Bounds on the lowest ²Σ⁺ and ⁴Σ⁺ levels of He₃H₂⁵⁺ (line, R = 1.5 bohr)

Three electrons move in the continuum around fixed nuclei: He(1), He(2), H(1), He(3) and H(2) lie on a line in that order, with spacing R, where R = 1.5. In atomic units Ĥ = h₁ + h₂ + h₃ + 1/r₁₂ + 1/r₁₃ + 1/r₂₃, with h = −∇²/2 − 2/r_He(1) − 2/r_He(2) − 1/r_H(1) − 2/r_He(3) − 1/r_H(2). Energies omit the nuclear repulsion, 3·2/1.5 + 4/1.5 + 1/3 + 2/3 + 4/3 + 2/4.5 + 4/4.5 + 2/6 ≈ 10.667. The point group is C∞v, of whose rotations about the z axis only multiples of 45° are used to sort the states. In each of the sectors ²Σ⁺ (totally symmetric) and ⁴Σ⁺, the levels are E₀ ≤ E₁ ≤ …, with each multiplet counted once. Enclose E₀.

Bounds are rounded outwards (lower ones and ρ down, upper ones up). Percentage gaps come from the printed numbers.

The simplest bound unites the centres. With the hydrogen-like g_A = −∇²/2 − 8/r_A, h = (1/4)g_He(1) + (1/4)g_He(2) + (1/8)g_H(1) + (1/4)g_He(3) + (1/8)g_H(2), so dropping the repulsion and filling each g's shells gives at least −72 for doublets (1s² 2s) and −48 for quartets (1s 2s 2p). The states of h below −1.55 are counted by the eigenvalues above 1 of its Birman–Schwinger kernel. Expanding that in 1925 Sturmians, with a bound on the rest, shows that eigenvalue number 24 is at most 0.978, so there are only 23: 9×σ + 5×π + 2×δ. Gaussian orbitals |i⟩ approximate those, and 4×σ + 2×π more allow for correlation. Bounds on their residuals prove h ≥ Σ eᵢ|i⟩⟨i| − 1.55(1 − P), where P projects on all 31. These are the main ones used below, with their radius about the centre of charge, their mean inverse distance from each kind of centre (which shows where they sit) and their e:

orbital | √⟨r²⟩ | ⟨1/r_He(1)⟩ | ⟨1/r_He(2)⟩ | ⟨1/r_H(1)⟩ | ⟨1/r_He(3)⟩ | ⟨1/r_H(2)⟩ | e
1σ | 1.63 | 0.89 | 1.81 | 0.64 | 0.33 | 0.22 | −4.984
2σ | 1.94 | 0.29 | 0.39 | 0.77 | 1.86 | 0.61 | −4.491
3σ | 2.37 | 1.66 | 0.90 | 0.53 | 0.38 | 0.22 | −4.055
4σ | 1.76 | 0.51 | 0.79 | 1.16 | 0.74 | 0.44 | −3.319
1π | 2.0 | 0.48 | 0.69 | 0.59 | 0.39 | 0.25 | −2.819
5σ | 3.2 | 0.23 | 0.35 | 0.45 | 0.77 | 1.10 | −2.542
1δ | 2.6 | 0.33 | 0.43 | 0.43 | 0.34 | 0.25 | −1.923

Without repulsion a configuration has its bare energy, the sum of its e. Bazley's projection restores part of the repulsion: by Cauchy–Schwarz, 1/r₁₂ is at least the operator that is (Q r₁₂ Q)⁻¹ on a set Q of orbital pairs and 0 elsewhere. One use of it is to split Ĥ into pairs, as half the sum of hᵢ + hⱼ + 2/rᵢⱼ. Each term is then above −8.828 (³Σ⁺) as a triplet and −8.834 (¹Σ⁺) as a singlet. That gives (3/4)(−8.828 − 8.834) ≥ −13.247 for doublets, which have on average 3/2 pairs of each kind, and (3/2)(−8.828) ≥ −13.242 for quartets, whose three pairs are all triplets. With the three projected repulsions kept together, a state with an electron outside P is only known to lie above the other two electrons' bound plus that electron's −1.55. That is a ceiling on the bounds, at −9.177 − 1.55 = −10.727 for doublets and −9.143 − 1.55 = −10.693 for quartets. With all pairs in Q, the sectors with the lowest bounds are:

sector | lowest configuration | bare | configurations | E₀ ≥
²Σ⁺ | (1σ)² 2σ | −4.984 − 4.984 − 4.491 = −14.459 | 1515 | −12.877
²Π | (1σ)² 1π | −4.984 − 4.984 − 2.819 = −12.787 | 1946 | −11.090
²Δ | (1σ)² 1δ | −4.984 − 4.984 − 1.923 = −11.891 | 1181 | ceiling
⁴Σ⁺ | 1σ 2σ 3σ | −4.984 − 4.491 − 4.055 = −13.530 | 614 | −12.328
⁴Π | 1σ 2σ 1π | −4.984 − 4.491 − 2.819 = −12.294 | 903 | −11.077
⁴Δ | 1σ 2σ 1δ | −4.984 − 4.491 − 1.923 = −11.398 | 529 | ceiling

The next bare energies in ²Σ⁺ are (1σ)² 3σ at −14.023, 1σ (2σ)² at −13.966 and 1σ 2σ 3σ at −13.530. The next bare energies in ⁴Σ⁺ are 1σ 2σ 4σ at −12.794, 1σ 3σ 4σ at −12.358 and 1σ 2σ 5σ at −12.017. With Q limited to pairs of the lowest orbitals (35 s in all), the ceiling and the first two levels' bounds are:

orbitals | ²Σ⁺ ceiling | E₀ ≥ | E₁ ≥ | ⁴Σ⁺ ceiling | E₀ ≥ | E₁ ≥
2 | −10.757 | −13.263 | −13.216 | −10.710 | −13.216 | −12.480
3 | −10.744 | −12.960 | −12.514 | −10.702 | −12.472 | −12.403
4 | −10.742 | −12.930 | −12.468 | −10.695 | −12.362 | −11.688
7 | −10.738 | −12.921 | −12.456 | −10.695 | −12.357 | −11.527
11 | −10.734 | −12.906 | −12.444 | −10.694 | −12.350 | −11.516
23 | −10.732 | −12.898 | −12.435 | −10.693 | −12.339 | −11.492
27 | −10.728 | −12.882 | −12.425 | −10.693 | −12.334 | −11.479
31 | −10.727 | −12.877 | −12.416 | −10.693 | −12.328 | −11.469

For a normalized ψ of K symmetrized correlated Gaussians, λ = ⟨Ĥ⟩ is an upper bound and r = (Ĥ − λ)ψ is the residual. If λ < ρ ≤ E₁, then (Ĥ − E₀)(Ĥ − ρ) ≥ 0, which gives Temple's E₀ ≥ λ − ‖r‖²/(ρ − λ). Even with half its kinetic energy, h is certified to stay above −8.6. So with T the electrons' kinetic energy and any s > 0, Ĥ + c ≥ (T + s)/2 for c = 25.8 + s/2. Dividing the product by Ĥ + c discounts the residual's short wavelengths, and gives the weighted bound E₀ ≥ λ − μ(ρ + c)/(ρ − λ) for a certified μ ≥ 2⟨r|(T + s)⁻¹|r⟩. Both norms are rounded up far enough to cover the rounding of λ.

²Σ⁺ has ρ = −12.416, s = 5 and c = 28.3:

K | λ | ‖r‖² | μ | Temple's bound | weighted bound | seconds
4 | −12.494 | 13.1 | 0.392 | −180.5 | −92.322 | 0.2
8 | −12.649 | 10.3 | 0.200 | −56.9 | −26.284 | 0.4
16 | −12.738 | 7.62 | 0.104 | −36.5 | −17.869 | 1.0
32 | −12.782 | 5.31 | 0.0418 | −27.3 | −14.597 | 2.8
64 | −12.799 | 3.54 | 0.0168 | −22.05 | −13.496 | 8.6
128 | −12.806 | 2.01 | 0.00536 | −17.96 | −13.025 | 35
256 | −12.8081 | 1.08 | 0.00148 | −15.57 | −12.8681 | 140

In the last row ρ − λ = 0.3921, so the weighted bound subtracts 0.00148·15.884/0.3921 ≤ 0.0600.

⁴Σ⁺ has ρ = −11.469, s = 5 and c = 28.3:

K | λ | ‖r‖² | μ | Temple's bound | weighted bound | seconds
4 | −12.043 | 14.3 | 0.343 | −37.0 | −22.101 | 0.2
8 | −12.165 | 10.3 | 0.156 | −27.0 | −15.938 | 0.4
16 | −12.248 | 8.39 | 0.0832 | −23.1 | −14.046 | 1.0
32 | −12.282 | 5.33 | 0.0340 | −18.84 | −12.986 | 2.6
64 | −12.297 | 3.22 | 0.0118 | −16.19 | −12.537 | 9.3
128 | −12.3015 | 1.83 | 0.00304 | −14.50 | −12.3630 | 35
256 | −12.3027 | 0.941 | 0.000728 | −13.44 | −12.3174 | 150

In the last row ρ − λ = 0.8337, so the weighted bound subtracts 0.000728·16.831/0.8337 ≤ 0.0147.

Here are the lower bounds together. In brackets is each one's gap to the best upper bound, relative to the ionization energy (the ion's ground energy, from a separate trial function, less this level's upper bound: −9.165 + 12.808 = 3.643 for ²Σ⁺) and the mean electron repulsion (1.194 for ⁴Σ⁺).

method | ²Σ⁺ | ⁴Σ⁺
united centres | −72 (1625%) | −48 (2990%)
bare | −14.459 (45%) | −13.530 (103%)
pairs | −13.247 (12%) | −13.242 (79%)
Bazley, 31 orbitals | −12.877 (1.9%) | −12.328 (2.1%)
Temple | −15.57 (76%) | −13.44 (95%)
weighted | −12.8681 (1.6%) | −12.3174 (1.2%)
E₀ ∈ | [−12.8681, −12.8081] | [−12.3174, −12.3027]

⁴Σ⁺ − ²Σ⁺ is in [0.4907, 0.5654], and the first row whose bound on ⁴Σ⁺ proves that order is "Bazley, 31 orbitals". Adding at least 10.666 for the centres puts ²Σ⁺ above −2.203, at least 3.797 above separated ground-state He⁺ + He⁺ + He⁺ + H⁺ + H⁺ (−2 − 2 − 2 = −6). Adding at least 10.666 for the centres puts ⁴Σ⁺ above −1.652, at least 4.348 above separated ground-state He⁺ + He⁺ + He⁺ + H⁺ + H⁺. The lowest doublet is ²Σ⁺, as the same methods give ²Π ≥ −11.090 and at least −10.727 in every other sector. The lowest quartet is ⁴Σ⁺, as the same methods give ⁴Π ≥ −11.077 and at least −10.693 in every other sector. The last trial functions have these means, which are not bounds (Σ runs over the electrons or their pairs, and equivalent centres are averaged):

state | kinetic energy | r₁₂ | Σ1/rᵢⱼ | Σ1/r_He(1) | Σ1/r_He(2) | Σ1/r_H(1) | Σ1/r_He(3) | Σ1/r_H(2)
²Σ⁺ | 5.472 | 2.84 | 1.478 | 2.450 | 3.365 | 1.873 | 2.589 | 1.077
⁴Σ⁺ | 6.370 | 3.09 | 1.194 | 2.862 | 3.003 | 1.869 | 2.595 | 1.078